Weighted Anderson clusters for the spin-(1, 1, 1, ½) Heisenberg chain with bond pattern J, J, J′, J′

Each cell n ∈ ℤ has spins aₙ, bₙ, cₙ and dₙ of lengths 1, 1, 1 and ½ (ħ = 1), and

H = Σₙ [aₙ·bₙ + bₙ·cₙ + 0.5 (cₙ·dₙ + dₙ·aₙ₊₁)].

Bound the ground-state energy per cell, e, by sharing each coupling among its copies in a finite cluster, equally and then optimally.

Gaps and percentage ranges come from the printed, rounded bounds, and the ranges are rounded outwards (lower ends down, upper ends up).

If the translates of K add up to H, then e is at least K's lowest level. All bounds are verified and rounded outwards. On the consecutive sites a₁, b₁, c₁, d₁, a₂ (written a₁…a₂), equal shares give

K = a₁·b₁ + b₁·c₁ + (1/2) (c₁·d₁ + d₁·a₂).

The sectors of K begin at −3.493 for total spin ½ (9 multiplets), −3.6924 for 3/2 (12), −2.605 for 5/2 (9), −0.558 for 7/2 (4) and 2.5 for 9/2 (1). So e ≥ −3.693.

On c₁…d₂, equal shares give

K = a₂·b₂ + b₂·c₂ + (1/4) (c₁·d₁ + c₂·d₂) + (1/2) d₁·a₂.

The lowest sectors of K begin at −3.445 for total spin 0 (9 multiplets), −3.707 for 1 (21), −3.445 for 2 (21) and −2.634 for 3 (13). So e ≥ −3.707.

The lowest multiplet has ⟨c₁·d₁⟩ = −0.54 and ⟨c₂·d₂⟩ = −0.86. To first order, moving part of a positive coupling to a copy with a higher mean raises the level. Optimizing and rounding gives

K = a₂·b₂ + b₂·c₂ + 0.4 c₁·d₁ + 0.1 c₂·d₂ + 0.5 d₁·a₂.

The lowest sectors of K begin at −3.469 for total spin 0, −3.683 for 1, −3.581 for 2 and −2.614 for 3. So e ≥ −3.683.

Matrix-product states of bond dimension χ give e ≤ −3.507 (χ = 2), −3.593 (χ = 4) and −3.621 (χ = 8 to 48). For 9 of the 20 clusters tried, picked by their results, the table has the lower bound with equal shares, that level's total spin, and the bound with optimized shares. A gap is the distance to −3.621 as a fraction of |e| ≈ 3.621.

cluster | spins | states | equal shares | total spin | gap | optimized | gap | time
d₁…d₂ | 5 | 108 | −3.865 | 0 | 6.7% | −3.865 | 6.7% | 0.02 s
a₁…a₂ | 5 | 162 | −3.693 | 3/2 | 2.0% | −3.693 | 2.0% | 0.02 s
b₁…b₂ | 5 | 162 | −4.258 | ½ | 18% | −4.258 | 18% | 0.02 s
c₁…c₂ | 5 | 162 | −3.693 | 3/2 | 2.0% | −3.693 | 2.0% | 0.02 s
c₁…d₂ | 6 | 324 | −3.707 | 1 | 2.4% | −3.683 | 1.7% | 0.04 s
a₁…c₂ | 7 | 1458 | −3.658 | 3/2 | 1.0% | −3.649 | 0.77% | 0.06 s
a₁…d₂ | 8 | 2916 | −3.718 | 1 | 2.7% | −3.648 | 0.75% | 0.1 s
a₁…a₃ | 9 | 8748 | −3.658 | 2 | 1.0% | −3.643 | 0.61% | 0.3 s
c₁…d₃ | 10 | 17496 | −3.679 | 3/2 | 1.6% | −3.642 | 0.58% | 0.8 s

So −3.642 ≤ e ≤ −3.621. The lower bound comes from the row c₁…d₃, whose shares are listed below. The cluster b₁…b₂, which cuts a₁·b₁ on the left and b₂·c₂ on the right, leaves an optimized gap of 0.637, which is 8.8 times the 0.072 of a₁…a₂, which cuts d₀·a₁ on the left and a₂·b₂ on the right. On a₁…d₂ optimizing gains 0.070. With the rest kept equal, reweighting aₙ·bₙ and bₙ·cₙ alone recovers 22% of the unrounded gain; cₙ·dₙ alone, 89% (separate gains need not add up).

On c₁…d₃, the rounded shares below, listed from left to right, prove e ≥ −3.642. At the optimum, some state of the lowest level gives all copies of a term one mean. The means are uncertified.

term | copies' means at equal shares | new shares | common mean at the optimum | trial state
aₙ·bₙ | −1.45, −1.47 | 0.55, 0.45 | −1.478 | −1.479
bₙ·cₙ | −1.52, −1.49 | 0.62, 0.38 | −1.485 | −1.479
cₙ·dₙ | −0.68, −0.47, −0.89 | 0.06, 0.42, 0.02 | −0.687 | −0.664
dₙ·aₙ₊₁ | −0.72, −0.79 | 0.11, 0.39 | −0.671 | −0.664

The classical energy is −2.5, so fluctuations deepen it by 44.8 to 45.7%. Linear spin-wave theory gives −3.5719, above [−3.642, −3.621].

With coupling J on cₙ·dₙ and dₙ·aₙ₊₁, the cluster c₁…d₂ has these rounded best shares. The upper bounds use χ ≤ 16.

J | equal-share bound | shares of cₙ·dₙ | e ≥ | e ≤
0.25 | −3.342 | 0.1875, 0.0625 | −3.334 | −3.297
0.75 | −4.085 | 0.6, 0.15 | −4.040 | −3.958
1 | −4.471 | 0.9, 0.1 | −4.399 | −4.302
1.5 | −5.256 | 1.25, 0.25 | −5.128 | −5.003